Temple's bound with a proved gap for a nine-site piece of the triangular lattice in the Hubbard model

The sites, with one orbital each, lie on a triangular grid:

 1   2   3
       4   5   6   7
             8   9

The 13 nearest-neighbour bonds are 1–2–…–7, 8–9, 2–4, 3–5, 5–8, 6–8, 6–9 and 7–9. The Hamiltonian is H = −t Σ hᵢⱼ + U Σ nᵢ↑nᵢ↓, where hᵢⱼ = Σσ (c†ᵢσ cⱼσ + h.c.) hops along a bond. Here t = 1 and U = 2, so energies are in units of t.

With six electrons and total spin 0, this finite lattice model has 2,520 multiplets, with energies E₀ ≤ E₁ ≤ …. We bound E₀ from both sides, using only products of the Hamiltonian with vectors.

Bounds are rounded outwards: lower ones (including Temple's ρ) down, and upper ones (the mean energies) up. Differences and percentages come from the printed numbers.

Temple's inequality says that a state with mean energy m and variance σ² gives E₀ ≥ m − σ²/(ρ − m), provided that m < ρ ≤ E₁. It follows from ⟨(H − E₀)(H − ρ)⟩ ≥ 0. A Ritz value for E₁ is an upper bound, so it can't serve as ρ. But the repulsion is positive, so no level Eⱼ falls as U grows, and at U = 0 all are known. The one-electron levels are −3.1889, −2.3464, −0.8041, −0.1398, 0.5786, 1, 1.2767, 1.5587 and 2.0652. Listing their occupations from the lowest up, the free singlets begin:

level | occupations | energy
E₀ | 222 | −12.6788
E₁ | 2211 | −12.0145
E₂ | 2202 | −11.3502
E₃ | 22101 | −11.2961
E₄ | 221001 | −10.8747
E₅ | 22011 | −10.6318

The free E₁ gives ρ = −12.015, but at U = 2 the best trial state has m = −11.007010, which is above it. So start from E₅ ≥ −10.632 and raise U in steps, with the start and the steps planned from the numerical low spectrum up to the final U. Eⱼ ≥ x means that at most j levels lie below x, so finding i of them in a window under x leaves at most j − i below the window, there and at all larger U. Residuals verify each value to 10⁻⁴ (0.06 s in all, without the planning).

U | known | eigenvalues found below that | conclusion
0.25 | E₅ ≥ −10.632 | −10.6408 | E₄ ≥ −10.641
0.55 | E₄ ≥ −10.641 | −10.6806 | E₃ ≥ −10.681
0.7 | E₃ ≥ −10.681 | −10.7207 | E₂ ≥ −10.721
1.35 | E₂ ≥ −10.721 | −10.73591 | E₁ ≥ −10.737

So ρ = −10.737 is valid at U = 2, whereas such a chain from E₂ or E₄ is estimated to end near −11.39 or −11.03. The trial states are Lanczos vectors grown from the free ground singlet, which has Σ⟨nᵢ↑nᵢ↓⟩ = 0.1370 + 0.2123 + 2×0.0851 + 0.1799 + 0.0969 + 0.0808 + 0.0592 + 0.1041 = 1.0404, and so m ≈ −12.6788 + 2×1.0404. The tridiagonal matrix begins with −10.60, −3.77, −1.90, 0.28, 0.72 on its diagonal and 1.52, 2.94, 5.01, 5.75 beside it. Lehmann's bound is Temple's for the vector of the same Krylov space that makes it highest. Widths are shares of the 0.410 that m gains in all.

Lanczos steps | m ≥ E₀ | σ² | ρ − m | Temple | width | Lehmann | width
0 | −10.597 | 2.31 | −0.140 | no bound | – | no bound | –
1 | −10.9206 | 0.372 | 0.1836 | −12.95 | 495% | −12.73 | 441%
2 | −10.967 | 0.146 | 0.230 | −11.61 | 157% | −11.42 | 110%
3 | −10.985 | 0.0721 | 0.248 | −11.28 | 72% | −11.16 | 43%
4 | −10.994 | 0.0488 | 0.257 | −11.19 | 48% | −11.081 | 21%
6 | −11.004 | 0.0140 | 0.267 | −11.057 | 13% | −11.028 | 5.9%
8 | −11.0063 | 0.00233 | 0.2693 | −11.0150 | 2.1% | −11.0110 | 1.1%
10 | −11.00677 | 0.000752 | 0.26977 | −11.0096 | 0.69% | −11.0080 | 0.30%
12 | −11.00694 | 0.000296 | 0.26994 | −11.0081 | 0.28% | −11.00734 | 0.098%
15 | −11.0070059 | 0.0000223 | 0.2700059 | −11.007089 | 0.020% | −11.007052 | 0.011%
20 | −11.007010 | 0.00000029 | 0.270010 | −11.007012 | 0.00049% | −11.007012 | 0.00049%

Taking E₀ ≈ −11.007010, after three steps the upper bound is off by 0.022 and Temple's by 0.27. The inequality allows the admixed states to sit at ρ, 0.270 above E₀, while their typical excitation energy σ²/(m − E₀) is 0.0721/0.022 ≈ 3.3. The numerical E₁ ≈ −10.261 in place of ρ would narrow Temple's last bracket by a factor of 2.76. Temple's result is −11.007012 ≤ E₀ ≤ −11.007010. This singlet is nondegenerate, with the next at least 0.270010 higher.